A moment bootstrap for the spinless t–V model on the chain at n = 1/2

Spinless fermions move on an infinite one-dimensional lattice. The bonds are j–(j+1). Each site has two bonds.

  H = Σ_bonds [−t T_ij + V q_i q_j],

with T_ij = c†_i c_j + h.c. and q_i = n_i − ½. Here t = 1 and V = 4. There are n = 1/2 fermions per site, and e is the ground-state energy per site. Which families of operators raise the lower bound on e most?

Bounds on e are rounded outwards (lower ones down, upper ones up), and a tiny safety margin can shift even round values. Gaps and percentages come from the rounded bounds.

For any operators O_a, the matrix ⟨O_a† O_b⟩ is positive semidefinite. The expectation values (moments) of a ground state averaged over the symmetries of H, particle–hole included, obey this. So the least energy of all symmetric moments that do, and that have the given density, is a lower bound, which a sum of squares certifies. The equation of motion
  [c_1, H] = −[c_0 + c_2] + 4 [q_0 + q_2] c_1
suggests which O to try.

Positive density matrices on single bonds, kept throughout, give e ≥ −2.0001. At that optimum the amplitudes g = ⟨c†_i c_j⟩ around a site have Σg² = 2 × 0.500² ≈ 0.500, above Pauli's limit ⟨n⟩(1 − ⟨n⟩) = 0.500 × 0.500 ≈ 0.250. Operators are taken from windows: those of radius 0 to 15, counted in bonds, around the sites 0 1 2 3 4 5 6 7 hold 8, 10, 12, 14, …, 36 and 38 sites. Taking as O every c_i and c†_i in the largest window gives −1.6374. With windows of radius 0, 1, 2, 3, 5, 8, 12 and 15 this bound is −1.6533, −1.6473, −1.6440, −1.6420, −1.6399, −1.6385, −1.6377 and −1.6374.

Upper bounds come from trial states. Uncorrelated sites, filled at random, have energy 0. A Hartree–Fock state in a doubled cell (densities that differ by up to 0.81 on equivalent sites) gives e ≤ −1.2246. A matrix-product state of bond dimension 16 gives e ≤ −1.2344. A gap is the distance from a lower bound to −1.2344, relative to the energy 1.2344 gained over the uncorrelated sites.

Each round now tries every remaining family and keeps the best. One-site operators fill the window of radius 7, and the others that of radius 6, which has 19 bonds. Here a pair i, j is a bond; a triple i, j, k is any three connected sites; l is two bonds from i. Adjoints are included. The 6-site ρ is the density matrix of the sites 0 1 2 3 4 5. A ground state also has ⟨[H, O]⟩ = 0, which is tried for number-conserving O of low degree whose equation needs no new moments. Each entry is the rise of the rounded lower bound, in percent of the distance 0.4030 from −1.6374 to the upper bound, and 0 stands for anything under 0.05.
family | new moments at first | round 1 | round 2 | round 3 | round 4 | round 5
{n_i, c†_i c_j} | 55 | 90.2 | kept | kept | kept | kept
c_i c_j | 18 | 0 | 0 | 0 | 0 | 0
q_i c_j | 54 | 85.4 | 2.2 | 1.2 | kept | kept
q_i q_j | 18 | 0 | 0 | 0 | 0 | 0
c†_i c_j c_k | 93 | 0 | 0.2 | 0 | 0.6 | 0.5
c_i c_j c_k | 11 | 0 | 0 | 0 | 0 | 0
c†_i c_l | 34 | 0 | 1.2 | 0.1 | 0.1 | 0
c_i c_l | 18 | 0 | 0 | 0 | 0 | 0
6-site ρ | 112 | 89.1 | 4.5 | kept | kept | kept
⟨[H, O]⟩ = 0 | 0 | no equations | no equations | 0 | 0.7 | kept
Once {n_i, c†_i c_j} is in, the gain from c†_i c_l grows from 0% to 1.2%. Once q_i c_j is in, the gain from ⟨[H, O]⟩ = 0 grows from 0% to 0.7%. Most of what 6-site ρ offered in round 1 is also supplied by {n_i, c†_i c_j}. Most of what q_i c_j offered in round 1 is also supplied by {n_i, c†_i c_j}.

In the ladder each row adds to those above it. The last columns are some uncertified means at one optimum. Sums and limits use their unrounded values.
added | moments | largest matrix | seconds for this solve alone | lower bound | gap | T_ij | q_i q_j | Σg² | Pauli's limit
bonds only | 2 | 2 | <0.1 | −2.0001 | 62% | 1.000 | −0.250 | 0.500 | 0.250
c_i | 20 | 38 | <0.1 | −1.6374 | 33% | 0.637 | −0.250 | 0.203 | 0.250
{n_i, c†_i c_j} | 75 | 61 | <0.1 | −1.2738 | 3.2% | 0.485 | −0.197 | 0.118 | 0.250
6-site ρ | 176 | 61 | 0.2 | −1.2555 | 1.7% | 0.469 | −0.197 | 0.110 | 0.250
q_i c_j | 220 | 76 | 0.2 | −1.2507 | 1.3% | 0.473 | −0.194 | 0.112 | 0.250
⟨[H, O]⟩ = 0 | 220 | 76 | 0.3 | −1.2480 | 1.1% | 0.482 | −0.192 | 0.116 | 0.250
c†_i c_j c_k | 337 | 130 | 0.5 | −1.2460 | 0.94% | 0.459 | −0.197 | 0.105 | 0.250
all the others at once | 443 | 130 | 0.9 | −1.2460 | 0.94% | 0.459 | −0.197 | 0.105 | 0.250

From the bound −1.2460 after round 5, leaving out q_i c_j costs 0.0093; c_i costs 0.0092; 6-site ρ costs 0.0080; ⟨[H, O]⟩ = 0 costs 0.0024; c†_i c_j c_k costs 0.0020; {n_i, c†_i c_j} costs 0.0020.

The gap 0.0116 of the best bound splits among the terms of H by the difference of their uncertified means:
term | coefficient per site | mean in the bound | in the best trial state | part of the gap
T_ij | −1 | 0.4588 | 0.4381 | 0.0207
q_i q_j | 4 | −0.1968 | −0.1991 | −0.0092
These approximate parts add up to 0.0115.

Result: −1.2460 ≤ e ≤ −1.2344, a gap of 0.94%.